Cutting a C₁₃H₁₃ non-Kekulé triradical with one hexagon into fragments: lower bounds in the extended Hubbard model

The molecule is C₁₃H₁₃, with the SMILES [CH2]C(=CC=C)c1c([CH2])cccc1[CH2]. Its 13 carbons, numbered in that order, have one π orbital each, and the 13 bonds are 1–2–3–4–5, 6–7–8, 9–10–11–12–13, 2–6, 6–12 and 7–9. The Hamiltonian is H = −t Σ hᵢⱼ + U Σ nᵢ↑nᵢ↓ + V Σ (nᵢ − 1)(nⱼ − 1), where hᵢⱼ = Σσ (c†ᵢσ cⱼσ + h.c.) hops along a bond. Here t = 1, U = 4 and V = 1.5 on the bonds, so energies are in units of t.

We bound E₀, the lowest energy of this finite lattice model with 13 π electrons, using interacting pieces of at most six atoms.

Bounds are rounded outwards (lower ones down, upper ones up, after a tiny safety margin that can shift even round values). Gaps and percentages come from the printed numbers.

From above, the best determinant found, with Sᶻ = 3/2, gives −8.216 and a matrix-product state of bond dimension 200 gives E₀ ≤ −9.178, with a hopping energy of −13.6. For a lower bound, put xᵢ = nᵢ − 1 and qᵢ = xᵢ²/2. Since Σxᵢ = 0, the on-site terms equal 4Σqᵢ. If H is cut into pieces, E₀ is at least the sum of their lowest eigenvalues, each taken over all electron numbers N and spins S (Anderson's bound).

Start with the bonds. Each term is shared equally among those of the 13 pieces that contain it. Like pieces share a row.

piece | how many | N, S | energy ≥
−h₁₂ + 4q₁ + (4/3)q₂ + (3/2)x₁x₂ | 3 | 2, 0 | −1.5001
−h₂₃ + (4/3)q₂ + 2q₃ + (3/2)x₂x₃ | 3 | 2, 0 | −1.9185
−h₂₆ + (4/3)(q₂ + q₆) + (3/2)x₂x₆ | 3 | 2, 0 | −2.0851
−h₃₄ + 2(q₃ + q₄) + (3/2)x₃x₄ | 3 | 2, 0 | −1.7656
−h₄₅ + 2q₄ + 4q₅ + (3/2)x₄x₅ | 1 | 2, 0 | −1.3861

So E₀ ≥ −3×1.5001 − 3×1.9185 − 3×2.0851 − 3×1.7656 − 1.3861 = −23.1940. The pieces' ground states disagree: ⟨q₂⟩ is 0.180 in {1, 2} but 0.260 in {2, 6} (the symmetry-averaged trial state has 0.171). Moving a little of a term to the piece where it contributes the higher energy raises the sum.

The next table tunes the shares, then adds a free-electron piece that spans the whole graph (its minimum is −Σ|one-electron levels|), and then lets overlapping pieces trade terms Sᵢ·Sⱼ, xᵢxⱼ and longer hops that cancel in the sum. A piece that lies inside a larger one is dropped. A linking piece is a bond that those rings miss, with its neighbours if that makes at most six.

pieces | how many | atoms in each | equal | tuned | free piece | trades | gap/hopping energy | seconds
bonds | 13 | 2 | −23.20 | −22.96 | −14.50 | −14.50 | 39% | 1.0
stars (an atom and its neighbours) | 9 | 3–4 | −12.63 | −10.61 | −10.61 | −10.51 | 9.8% | 1.4
connected triples | 17 | 3 | −14.36 | −12.77 | −11.91 | −11.79 | 19% | 1.8
hexagons with linking pieces | 6 | 4–6 | −12.31 | −10.06 | −10.06 | −9.90 | 5.3% | 14
connected sets of four | 25 | 4 | −14.93 | −10.35 | −10.35 | −10.16 | 7.2% | 7.0
bonds with all their neighbours | 9 | 4–6 | −12.70 | −10.16 | −10.16 | −9.81 | 4.6% | 14

For the bonds with all their neighbours, the three steps remove 72%, 0% and 10% of the equal shares' gap.

Here is a whole certificate on the hexagons with linking pieces, with the shares from the column “tuned” rounded. One piece is left with no terms. Copies are images under the symmetry (7↔12, 8↔13, 9↔11). A piece's slack is its mean in the symmetry-averaged trial state less its bound.

piece | copies | N, S | energy ≥ | slack
−(h₁₂ + h₂₆) − 0.75h₂₃ − 0.35(h₆₇ + h₆,₁₂) + 4q₁ + 4.25q₂ + 0.35q₃ + 3.7q₆ + 0.15(q₇ + q₁₂) + 1.5(x₁x₂ + x₂x₆) + 0.6(x₂x₃ + x₆x₇ + x₆x₁₂) | 1 | 5, 1/2 or 7, 1/2 | −2.448 | 0.312
−0.25h₂₃ − (h₃₄ + h₄₅) − 0.25q₂ + 3.65q₃ + 4(q₄ + q₅) + 0.9x₂x₃ + 1.5(x₃x₄ + x₄x₅) | 1 | 4, 0 | −1.850 | 0.101
−0.65(h₆₇ + h₇₉) − h₇₈ + 0.15q₆ + 3.7q₇ + 4q₈ + 0.25q₉ + 0.9x₆x₇ + 1.5x₇x₈ + 0.75x₇x₉ | 2 | 3, 1/2 or 5, 1/2 | −1.823 | 0.151
−0.35(h₇₉ + h₁₁,₁₂) − (h₉,₁₀ + h₁₀,₁₁) + 0.15(q₇ + q₁₂) + 3.75(q₉ + q₁₁) + 4q₁₀ + 0.75(x₇x₉ + x₁₁x₁₂) + 1.5(x₉x₁₀ + x₁₀x₁₁) | 1 | 5, 1/2 | −2.115 | 0.165

So E₀ ≥ −2.448 − 1.850 − 2×1.823 − 2.115 = −10.059. The slacks of all copies add up to 0.880, which is this certificate's gap up to rounding, and 35% of that lies in the piece on {1, 2, 3, 6, 7, 12}. The best entry in the table of all the cuts gives −9.81 ≤ E₀ ≤ −9.178.